Two electrons in an elliptic quantum dot

Two electrons in a trap with frequencies 1 and 1.5 have the relative Hamiltonian H = p² + ¼[x² + 2.25y²] + λ/r on ℝ², in oscillator units, with λ = 9. E₁ ≤ E₂ ≤ … are its triplet levels that are odd in x and even in y.

Bounds, including ρ, are rounded outwards (lower ones down, upper ones up). Gaps come from the printed numbers.

At λ = 0, the levels (i + ½) + 1.5(j + ½), with i odd and j even, begin with 2.25 at (1, 0), 4.25 at (3, 0), 5.25 at (1, 2), 6.25 at (5, 0), 7.25 at (3, 2), 8.25 at (1, 4), 8.25 at (7, 0), 9.25 at (5, 2) and 10.25 at (3, 4). The tangent 9/r ≥ 13.5/2.8 − 4.5r²/2.8³ takes 0.8200 off each squared trap frequency, leaving modes 0.4243 and 1.1958. So E₁ ≥ 6.055 from 4.8214 + 1.5 × 0.4243 + 0.5 × 1.1958 and E₂ ≥ 6.904 from 4.8214 + 3.5 × 0.4243 + 0.5 × 1.1958.

Trial functions are rᵏ cos lθ exp(−0.3r²), with θ the angle from the x axis and |l| ≤ k ≤ D. H sends rᵏ to (l² − k²)rᵏ⁻² + λrᵏ⁻¹ + (1.2k + 1.2)rᵏ + (0.2025 − 0.3125 cos²θ)rᵏ⁺², and between l = 1, 3 and 5, cos²θ has diagonal 3/4, 1/2, 1/2 and couplings 1/4 and 1/4.

Levels rise with λ, and if Eₙ₊₁ ≥ ρ, a state with mean η < ρ and variance σ² proves Eₙ ≥ η − σ²/(ρ − η). So start from E₉ ≥ 10.25, and raise λ while the Ritz value of E₈ (D = 28) stays under that.
λ | Ritz values just below η | η − σ²/(ρ − η) | from here on
2.75 | 7.47, 8.30, 9.30, 9.41 | 10.1958 − (2.0×10⁻¹⁴)/(10.25 − 10.1958) | E₈ ≥ 10.195
4.5 | 7.23, 8.19, 8.94, 9.95 | 10.0901 − (8.0×10⁻¹⁵)/(10.195 − 10.0901) | E₇ ≥ 10.09
4.75 | 6.49, 7.33, 8.29, 9.03 | 10.0357 − (2.9×10⁻¹⁵)/(10.09 − 10.0357) | E₆ ≥ 10.035
7.5 | 5.99, 7.60, 8.39, 9.32 | 9.9898 − (8.2×10⁻¹⁷)/(10.035 − 9.9898) | E₅ ≥ 9.989
9 | 6.58, 8.17, 8.94 | 9.8575 − (7.1×10⁻¹⁶)/(9.989 − 9.8575) | E₄ ≥ 9.857

At λ = 9, take ρ = 9.857. On the lowest three Ritz vectors, each negative eigenvalue μ of H − ρ against (H − ρ)² gives one of Lehmann's lower bounds ρ + 1/μ, from E₃ down. E₁'s gap is relative to its Coulomb shift 4.33.
D | functions | E₃ | E₂ | E₁ | σ² for E₁ | gap | time
4 | 6 | [8.32, 9.23] | [6.69, 8.56] | [5.93, 6.61] | 0.17 | 16% | 10 ms
6 | 12 | [8.78, 8.97] | [8.07, 8.21] | [6.5749, 6.5784] | 0.010 | 0.081% | 10 ms
8 | 20 | [8.924, 8.938] | [8.1646, 8.1741] | [6.57673, 6.57686] | 0.00042 | 0.0030% | 10 ms
12 | 42 | [8.936086, 8.936101] | [8.171853, 8.171873] | [6.57680959, 6.57680972] | 4.0×10⁻⁷ | 3.0×10⁻⁶% | 30 ms
16 | 72 | [8.936099543, 8.936099551] | [8.171869208, 8.171869227] | [6.576809681, 6.576809683] | 2.3×10⁻¹⁰ | 4.6×10⁻⁸% | 40 ms
For E₁ alone, ρ = 6.904 would have served too. E₁'s trial state has weights 0.8873, 0.1070, 0.0055, 0.0002 in l = 1, 3, 5, 7, and under 0.0001 in each other l.